A wire network of nine cells at flux 1/5 per square

· · 1 2 2
3 4 5 6 7
8 4 · · ·
9 · · · ·

Equal digits mark the unit squares of one cell, and thin wires follow the cells' outlines. With f = 1/5 flux quanta per square, bound the lowest eigenvalue λ of (−i d/ds − a)², where a is the vector potential along a wire and junctions are Kirchhoff. In a superconductor, λ sets the Little–Parks shift of Tc.

Bounds are rounded outwards (lower ones down, upper ones up). Percentages come from the printed bounds.

From the picture's lower left corner, the junctions are at A(3, 4), B(1, 3), C(2, 3), D(3, 3), E(4, 3), F(5, 3), G(0, 2), H(1, 2), I(2, 2), J(3, 2), K(4, 2), L(0, 1), M(1, 1). A ring of length P whose flux is δ from an integer costs at least (2πδ/P)². Share out each wire's kinetic energy among rings:

cells enclosed | wires | P | flux | level | share | share×level ≥
1 | AC AD CD | 4 | 1/5 | π²/100 | 1/5 | 0.0197
3 | BG BH GH | 4 | 1/5 | π²/100 | 1/5 | 0.0197
7 | EF EK FK | 4 | 1/5 | π²/100 | 1/5 | 0.0197
9 | LM LM′ | 4 | 1/5 | π²/100 | 1/2 | 0.0493
1, 2 | AC AF CD DE EF | 8 | 3/5 | π²/100 | 3/10 | 0.0296
1, 5 | AC AD CI DJ IJ | 6 | 2/5 | 4π²/225 | 1/5 | 0.0350
2, 6 | AD AF DJ EF EK JK | 8 | 3/5 | π²/100 | 3/10 | 0.0296
2, 7 | AD AF DE EK FK | 8 | 3/5 | π²/100 | 3/10 | 0.0296
3, 4 | BC BG CI GH HM IM | 8 | 3/5 | π²/100 | 3/10 | 0.0296
3, 8 | BG BH GL HM LM | 6 | 2/5 | 4π²/225 | 1/5 | 0.0350
4, 5 | BC BH CD DJ HM IJ IM | 8 | 3/5 | π²/100 | 3/10 | 0.0296
4, 8 | BC BH CI GH GL IM LM | 8 | 3/5 | π²/100 | 3/10 | 0.0296
5, 6 | CD CI DE EK IJ JK | 6 | 2/5 | 4π²/225 | 1/10 | 0.0175
6, 7 | DE DJ EF FK JK | 6 | 2/5 | 4π²/225 | 1/5 | 0.0350
8, 9 | GH GL HM LM′ | 6 | 2/5 | 4π²/225 | 1/5 | 0.0350
1, 2, 5, 6, 7 | AC AF CI FK IJ JK | 10 | 6/5 | π²/625 | 1/10 | 0.0015
3, 4, 5, 6, 8, 9 | BC BG CD DE EK GL IJ IM JK LM′ | 14 | 7/5 | 4π²/1225 | 1/10 | 0.0032

No wire's shares may exceed 1 in all, and each wire collects share×level from every ring through it. The phase θ is for later.

wire | cells beside it | ℓ | θ = 2πf∫x dy | share used | cost per probability
AC | 1 | 2 | −4π/5 | 4/5 | 0.0197 + 0.0296 + 0.0350 + 0.0015 = 0.0858
AD | 1, 2 | 1 | −6π/5 | 1 | 0.0197 + 0.0350 + 0.0296 + 0.0296 = 0.1139
AF | 2 | 3 | −2π | 1 | 0.0296 + 0.0296 + 0.0296 + 0.0015 = 0.0903
BC | 4 | 1 | 0 | 1 | 0.0296 + 0.0296 + 0.0296 + 0.0032 = 0.0920
BG | 3 | 2 | 0 | 4/5 | 0.0197 + 0.0296 + 0.0350 + 0.0032 = 0.0875
BH | 3, 4 | 1 | −2π/5 | 1 | 0.0197 + 0.0350 + 0.0296 + 0.0296 = 0.1139
CD | 1, 5 | 1 | 0 | 1 | 0.0197 + 0.0296 + 0.0296 + 0.0175 + 0.0032 = 0.0996
CI | 4, 5 | 1 | −4π/5 | 1 | 0.0350 + 0.0296 + 0.0296 + 0.0175 + 0.0015 = 0.1132
DE | 2, 6 | 1 | 0 | 1 | 0.0296 + 0.0296 + 0.0175 + 0.0350 + 0.0032 = 0.1149
DJ | 5, 6 | 1 | −6π/5 | 1 | 0.0350 + 0.0296 + 0.0296 + 0.0350 = 0.1292
EF | 2, 7 | 1 | 0 | 1 | 0.0197 + 0.0296 + 0.0296 + 0.0350 = 0.1139
EK | 6, 7 | 1 | −8π/5 | 1 | 0.0197 + 0.0296 + 0.0296 + 0.0175 + 0.0032 = 0.0996
FK | 7 | 2 | −2π | 4/5 | 0.0197 + 0.0296 + 0.0350 + 0.0015 = 0.0858
GH | 3, 8 | 1 | 0 | 1 | 0.0197 + 0.0296 + 0.0296 + 0.0350 = 0.1139
GL | 8 | 1 | 0 | 4/5 | 0.0350 + 0.0296 + 0.0350 + 0.0032 = 0.1028
HM | 4, 8 | 1 | −2π/5 | 1 | 0.0296 + 0.0350 + 0.0296 + 0.0350 = 0.1292
IJ | 5 | 1 | 0 | 4/5 | 0.0350 + 0.0296 + 0.0175 + 0.0015 + 0.0032 = 0.0868
IM | 4 | 2 | −4π/5 | 1 | 0.0296 + 0.0296 + 0.0296 + 0.0032 = 0.0920
JK | 6 | 1 | 0 | 4/5 | 0.0296 + 0.0175 + 0.0350 + 0.0015 + 0.0032 = 0.0868
LM | 8, 9 | 1 | 0 | 1 | 0.0493 + 0.0350 + 0.0296 = 0.1139
LM′ | 9 | 3 | 2π/5 | 4/5 | 0.0493 + 0.0350 + 0.0032 = 0.0875

The cheapest wire bounds the whole, so λ ≥ 0.0858, set by AC and FK. From above, London's trial state has constant modulus. If its phase winds (0, 1, 0, 1, 0, 0, 0, 0, 0) times around the cells, its loop currents 2πj obey Kirchhoff's equations, with lengths as resistances and winding − flux as the source:

4j₁ − j₂ − j₅ = −1/5
−j₁ + 6j₂ − j₆ − j₇ = 1 − 2/5
4j₃ − j₄ − j₈ = −1/5
−j₃ + 6j₄ − j₅ − j₈ = 1 − 2/5
−j₁ − j₄ + 4j₅ − j₆ = −1/5
−j₂ − j₅ + 4j₆ − j₇ = −1/5
−j₂ − j₆ + 4j₇ = −1/5
−j₃ − j₄ + 4j₈ − j₉ = −1/5
−j₈ + 4j₉ = −1/5

Thus j ≈ (−0.045511, 0.075378, −0.046771, 0.072675, −0.057423, −0.056853, −0.045369, −0.059759, −0.064940), and Σj×(right side) ≈ 0.16416. Times 4π², over the total length 29, this gives λ ≤ 0.2235. The windings (0, 0, 0, 1, 0, 0, 0, 0, 0) give the next-lowest value, 0.2916.

Solving on each wire gives an exact count. The levels below k² number Σ⌊kℓ/π⌋ plus the negative pivots of the Hermitian matrix with diagonal Σ cot kℓ and off-diagonals −Σexp(iθ)/sin kℓ.

Here every kℓ is below π, so only the pivots count.

k | pivots, A to M | count
0.454 | 3.04, 4.88, 5.33, 5.09, 5.13, 1.78, 4.46, 3.26, 3.37, 3.21, 0.676, 2.33, 0.0013 | 0
0.4541 | 3.04, 4.88, 5.33, 5.09, 5.12, 1.78, 4.46, 3.26, 3.37, 3.21, 0.674, 2.32, −0.0033 | 1

The count gives 0.206116 ≤ λ ≤ 0.206207. The rings reach 42% of that upper bound, and London's exceeds it by 8.4%.

The three methods at this and other fields:

flux f | rings' bound, best shares | λ | London's bound | windings
1/16 | 0.0202 | 0.0369 to 0.0370 | 0.0375 | (0, 0, 0, 0, 0, 0, 0, 0, 0)
1/8 | 0.0700 | 0.133 to 0.134 | 0.150 | (0, 0, 0, 0, 0, 0, 0, 0, 0)
3/16 | 0.0952 | 0.201 to 0.202 | 0.223 | (0, 1, 0, 1, 0, 0, 0, 0, 0)
1/5 | 0.0906 | 0.206116 to 0.206207 | 0.224 | (0, 1, 0, 1, 0, 0, 0, 0, 0)
1/4 | 0.140 | 0.239 to 0.240 | 0.259 | (0, 1, 0, 1, 0, 0, 0, 0, 0)
3/8 | 0.123 | 0.284 to 0.285 | 0.434 | (0, 1, 0, 1, 0, 1, 0, 1, 0)
1/2 | 0.154 | 0.281 to 0.282 | 0.448 | (0, 1, 0, 1, 1, 0, 1, 1, 0)